Extinction rate of a population with infection, hopping and erosion

Each site of an infinite chain is empty (0) or holds a particle (1). Strings of adjacent sites change as follows:
1 → 0 at rate 1
10 → 11 and 01 → 11 at rate 0.25 each
10 → 01 and 01 → 10 at rate 1.5 each
10 → 00 and 01 → 00 at rate 1 each
Bound the gap α above the empty state: the supremum of the rates at which the mean particle number decays exponentially from every finite start.

Bounds are rounded outwards (lower ones down, upper ones up). Percentages come from the printed bounds.

Let [w] count the occurrences of a pattern w, with * for any site, and let a prime denote the expected rate of change. Empty sites can be eliminated, as in [10] = [1] − [11]. Then
[1]′ = −2.5[1] + 1.5[11]
[11]′ = 0.5[1] − 7.5[11] + 3.5[1*1] + 1.5[111]
[1*1]′ = 3.5[11] − 12[1*1] + 1.5[111] + 3.5[1**1] + 0.75[1*11] + 0.75[11*1]
[111]′ = 0.5[11] + 0.5[1*1] − 9[111] + 1.75[1*11] + 1.75[11*1] + 1.5[1111]

Lower bounds. These equations need not close. It is enough to find a combination F, at least a multiple of the particle number, with F′ ≤ −γF in every finite configuration; then α ≥ γ.
- F = [1] has F′ = −2.5[1] + 1.5[11]. On the configurations 1, 11, 101, 111, 1001, 1011, 1101, 1111, −F′/F is 2.50, 1.75, 2.50, 1.50, 2.50, 2.00, 2.00, 1.38. In general −F′ − F = 1.5[01] ≥ 0, so α ≥ 1.
- F = 10[1] + 3[11] has F′ = −23.5[1] − 7.5[11] + 10.5[1*1] + 4.5[111]. On the configurations 1, 11, 101, 111, 1001, 1011, 1101, 1111, −F′/F is 2.35, 2.37, 1.83, 1.96, 2.35, 2.05, 2.05, 1.77. In general −F′ − 1.23F = 0.01[1] + 0.69[01] + 10.5[001] + 15[011] ≥ 0, so α ≥ 1.23.
- F = 30[1] + 19[11] + 5[1*1] + 6[111] = 30[1] + 19[11] + 5[101] + 11[111] has F′ = −65.5[1] − 77[11] + 9.5[1*1] − 18[111] + 17.5[1**1] + 14.25[1*11] + 14.25[11*1] + 9[1111]. On the configurations 1, 11, 101, 111, 1001, 1011, 1101, 1111, −F′/F is 2.18, 2.63, 1.87, 2.58, 1.89, 2.04, 2.04, 2.29. In general −F′ − 1.6F = 0.6[011] + 17.5[0001] + 31.75[0011] + 55[0111] + 31.75[1100] ≥ 0, so α ≥ 1.6.

Upper bounds. Ending the process once its particles span more than 3 sites only speeds the decay. The shapes 1, 11, 101, 111 then have the generator G = [[−3.5,0.5,0,0], [4,−7.5,3,0.5], [6,3,−13,0.5], [0,4,1,−8.5]]. The vector f = (11, 18, 12, 14) has −Gf = (29.5, 48, 29, 35) ≤ 2.69f, so α ≤ 2.69. Widths 2, 4, 6, 9, 12 with f optimized give 3.06, 2.47, 2.322, 2.282, 2.278 (the last in 4 s).

An F with F′ ≥ −γF likewise gives α ≤ γ. Linear programs over the patterns up to each length, verified in integers, give:
length | α ≥ | α ≤ | seconds
1 | 1.00 | 2.50 | 0.1
2 | 1.23 | 2.355 | 0.2
3 | 1.60 | 2.299 | 0.2
4 | 1.91 | 2.283 | 0.2
5 | 2.12 | 2.279 | 0.3
6 | 2.213 | 2.278 | 0.5
8 | 2.265 | 2.278 | 8

So 2.265 ≤ α ≤ 2.278, a width of 0.57% of the upper bound. Counts of single sites reach 44% of the upper bound.